A lower bound from overlapping impurity models for an 11-site piece of the triangular lattice in the Hubbard model

The sites, with one orbital each, lie on a triangular grid:

   1   2   3   4
 5   6   7   8   9
  10          11

The 19 nearest-neighbour bonds are 1–2–3–4, 5–6–7–8–9, 1–5, 1–6, 2–6, 2–7, 3–7, 3–8, 4–8, 4–9, 5–10, 6–10, 8–11 and 9–11. The Hamiltonian is H = −t Σ hᵢⱼ + U Σ nᵢ↑nᵢ↓, where hᵢⱼ = Σσ (c†ᵢσ cⱼσ + h.c.) hops along a bond. Here t = −1 and U = 2, so energies are in units of |t|.

We bound E₀, the lowest energy of this finite lattice model with six electrons, by writing H as small impurity models plus free electrons.

Bounds are rounded outwards (lower ones down, upper ones up). Gaps and their percentages come from the printed numbers.

The one-electron levels are −2.069, −2, −1.546, −1.414, −0.829, −0.647, 0.156, 0.352, 1.414, 2.841 and 3.743, so six free electrons close a shell below a gap of 0.132. The best determinant found, with Sᶻ = 1, gives −9.674 and a Lanczos vector of spin 1 over 27,225 determinants gives E₀ ≤ −9.976. The difference, 0.302, serves as the correlation energy.

Let P be the spin-summed density matrix of free electrons at a temperature τ. For τ = 1, the best of seven tried for single sites, the chemical potential is −1.65 and the occupations, each rounded from its full value, are 1.21, 1.17, 0.95, 0.88, 0.61, 0.54, 0.28, 0.24, 0.09, 0.02 and 0.01. In P, site i is tied to just one other orbital, its bath fᵢ ∝ Σ Pᵢⱼcⱼ over j ≠ i. Since 2n↑n↓ = (n − 1)² + (n − 1), we take from H, for each site, the two-orbital piece (nᵢ − 1)² − vΣσ(c†ᵢσfᵢσ + h.c.) + a(nᵢ − 1) + b(Σσ f†ᵢσfᵢσ − 1), with fᵢ normalized. What remains has no interaction, and the lowest energies of all the parts add up to a lower bound, although the fᵢ overlap. A piece's lowest energy is taken over all electron numbers. Below, fᵢ is row i of 100P, rounded and without its smallest entries, for the first of the equivalent sites; v, a and b are tuned; and the slack is the piece's mean in the symmetry-averaged trial state less its bound.

sites | fᵢ ∝ | v | a | b | energy ≥ | slack
1, 4 | −24c₂ − 24c₅ − 17c₆ + 13c₁₀ + 11c₇ + 5c₃ | 0.62 | 1.5 | 0.37 | −1.0640 | 0.027
2, 3 | −24c₁ − 24c₃ − 18c₆ − 18c₇ + 11c₅ + 11c₈ + 5c₄ + 5c₁₀ − 2c₉ | 0.63 | 1.33 | 0.41 | −1.0039 | 0.029
5, 9 | −24c₁ − 23c₁₀ − 17c₆ + 11c₂ + 5c₇ − 2c₃ | 0.25 | 1.17 | 0.13 | −0.4008 | 0.033
6, 8 | −25c₇ − 23c₁₀ − 18c₂ − 17c₁ − 17c₅ + 11c₃ + 4c₈ | 0.64 | 1.16 | 0.45 | −0.9614 | 0.042
7 | −25c₆ − 25c₈ − 18c₂ − 18c₃ + 11c₁ + 11c₄ + 5c₅ + 5c₉ + 5c₁₀ + 5c₁₁ | 0.7 | 1.45 | 0.46 | −1.1551 | 0.030
10, 11 | −23c₅ − 23c₆ + 13c₁ + 5c₂ + 5c₇ | 0.45 | 1.5 | 0.24 | −0.8385 | 0.024

The 11 pieces add up to at least −9.6923. H's one-body matrix less theirs has eigenvalues e = −2.472, −2.446, −2.173, −2.171, −2.169, −1.989, −1.975, −1.904, −1.323, −0.243 and 0.434, and the remainder is Σ e(n − 1) over those orbitals, plus (U/2)(6 − 11) = −5. With 6 electrons Σ e(n − 1) is at least 4.248, so E₀ ≥ −5 + 4.248 − 9.6923 = −10.4443. The 11 pieces' slacks add up to 0.340, which is 73% of the 0.4683 between this and the upper bound. The pieces take so much hopping that the gap at the Fermi level shrinks from 0.132 to almost nothing in the remainder.

With P unrounded, τ sets how far the baths reach. A piece can also be a bond with its baths (orthogonalized to it and each other), any one-body terms and tuned shares of U. Each bound is found and verified in about 0.1 s for sites and 1.1 s for bonds, and gaps are shares of the correlation energy.

τ | neighbours' share of Σ Pᵢⱼ², i ≠ j | E₀ ≥ from 11 sites | gap | E₀ ≥ from 19 bonds | gap
0.1 | 60% | −10.716 | 245% | −10.473 | 165%
0.2 | 62% | −10.607 | 209% | −10.453 | 158%
0.3 | 66% | −10.544 | 188% | −10.426 | 149%
0.5 | 74% | −10.461 | 161% | −10.377 | 133%
0.7 | 80% | −10.420 | 147% | −10.344 | 122%
1 | 87% | −10.415 | 145% | −10.334 | 119%
2 | 96% | −10.491 | 171% | −10.363 | 128%

Without baths, the bounds and gaps are −11.230 (415%) for sites, −11.128 (381%) for bonds, −10.989 (335%) for triples and −10.725 (248%) for connected sets of four. At best, −10.334 ≤ E₀ ≤ −9.976. At other U, the best of those temperatures give:

U | best determinant | E₀ ≤ | τ | E₀ ≥ from sites | gap | τ | E₀ ≥ from bonds | gap
0.5 | −10.7785 | −10.8134 | 1 | −10.9601 | 420% | 0.7 | −10.9160 | 294%
1 | −10.360 | −10.468 | 1 | −10.734 | 246% | 0.7 | −10.676 | 193%
4 | −8.751 | −9.409 | 1 | −10.109 | 106% | 1 | −9.970 | 85%
8 | −8.505 | −8.924 | 1 | −9.911 | 236% | 2 | −9.699 | 185%